Stability against breakup of a biexciton with hole masses 10 and 1 and electron mass 1.5 in a plane

Four point charges move in a continuous plane, with H = Σ pᵢ²/2mᵢ + Σᵢ<ⱼ qᵢqⱼ/rᵢⱼ and ħ = 1. Particles 1 to 4 have charges +1, −1, −1, +1 and masses 10, 1.5, 1.5, 1. E is the bottom of the spectrum, at zero total momentum, with identical particles symmetric in space. Labels such as 12 name groups of particles. Is there a bound state, and by how much?

All bounds are rounded outwards (lower ones down, upper ones up), with T and the required −V rounded up. Percentages come from the printed numbers and, except the first trial function's, are rounded down.

By the HVZ theorem the continuum starts at the lowest breakup into two fragments. A trial energy proves binding only against lower bounds on those. A fragment with no attraction counts as 0, and a pair with attraction −g/r and ν = 1/mᵢ + 1/mⱼ has −2g²/ν. Triples are bounded below by a verified local energy (Barta) or by their pairs. Upper bounds come from Gaussians or from their own breakups. Rounded outwards:
12, 13: g = 1, ν = 23/30, energy [−2.6087, −2.6086]
24, 34: g = 1, ν = 5/3, energy −1.2
123: [−2.9296, −2.9090], at least 11% below its pair 12
124, 134: [−2.6215, −2.6090], at least 0.011% below its pair 12
234: [−1.3664, −1.3562], at least 13% below its pair 24

The breakups, up to symmetry, are:
fragments | their charges | energy
12 + 34 | 0, 0 | [−3.8087, −3.8086]
123 + 4 | −1, +1 | [−2.9296, −2.9090]
124 + 3 | +1, −1 | [−2.6215, −2.6090]
234 + 1 | −1, +1 | [−1.3664, −1.3562]
14 + 23 | +2, −2 | 0
The lowest is 12 + 34.

A first trial function is exp(−Σ aᵢⱼrᵢⱼ²), with a₁₂ = a₁₃ = 1.2, a₂₄ = a₃₄ = 0.24 and the rest zero. Its kinetic energy is Σaν ≈ (2 × 1.2 × 23/30 + 2 × 0.24 × 5/3) ≈ 2.64. Each ⟨1/r⟩ is √(2π/Ω), where Ω is the pair's resistance in a network of conductances aᵢⱼ: Ω₁₂ = Ω₁₃ = 0.7639, Ω₁₄ = 2.500, Ω₂₃ = 1.389, Ω₂₄ = Ω₃₄ = 2.431. The potential energy is −2 × 2.868 + 1.585 + 2.127 − 2 × 1.608 ≈ −5.24. The total, about −2.60, is 32% short of −3.8087.

Sums of such Gaussians, symmetrized and with every aᵢⱼ locally optimized as a random search adds terms, under a growing cap on their widths, give in ball arithmetic the upper bounds U. Margins are relative, and rounded down.
Gaussians | U | margin below −3.8087 | seconds
1 | −3.16 | −17.1% | 0.02
3 | −3.82 | 0.296% | 0.08
8 | −4.09 | 7.38% | 0.3
20 | −4.1800 | 9.74% | 1.2
60 | −4.1991 | 10.2% | 2.7
200 | −4.2007 | 10.2% | 11

U first passes −3.8087 with three Gaussians. The system is bound, by at least 0.392. A separate splitting of H into triples gives E ≥ −4.873, so the binding energy is at most 1.07.

In the last trial state (⟨1/r⟩ is rounded so as to raise the energy, and ⟨r⟩ is uncertified):
pairs | qᵢqⱼ | ⟨1/r⟩ | ⟨r⟩ | ⟨r⟩ of the pair alone
12, 13 | −1 | 3.8073 | 0.598 | 0.383
14 | +1 | 1.5321 | 1.01 | –
23 | +1 | 1.7362 | 0.920 | –
24, 34 | −1 | 2.0275 | 0.942 | 0.833
Its potential energy is thus V ≤ −8.4013, and its kinetic energy is found to be T ≤ 3.9594/m₁ + 2.2430/m₂ + 2.2430/m₃ + 0.81426/m₄. For other masses the same state, best dilated, gives E ≤ −V²/(4T). That proves binding if it's below each breakup whose fragments don't have opposite charges, since a 1/r tail binds any that do. For example:
change | T | E ≤ | those breakups ≥ | verdict
m₁ × 0.8 | 4.2999 | −4.103 | −3.727 (12 + 34) | bound
m₁ × 1.25 | 4.1217 | −4.281 | −3.879 (12 + 34) | bound
m₂ × 0.8 | 4.5747 | −3.857 | −3.700 (13 + 24) | bound
m₂ × 1.25 | 3.9018 | −4.522 | −4.358 (12 + 34) | bound
m₄ × 0.8 | 4.4045 | −4.006 | −3.653 (12 + 34) | bound
m₄ × 1.25 | 4.0381 | −4.369 | −3.973 (12 + 34) | bound
m₂ and m₃ × 0.8 | 4.9486 | −3.565 | −3.234 (12 + 34) | bound
m₂ and m₃ × 1.25 | 3.6028 | −4.897 | −4.463 (12 + 34) | bound
At the original masses it's enough that −V ≥ 8.0000 > √(4 × 4.2009 × 3.8087). The repulsions add up to at most 3.269 and can only raise thresholds, so they could all be 12% stronger.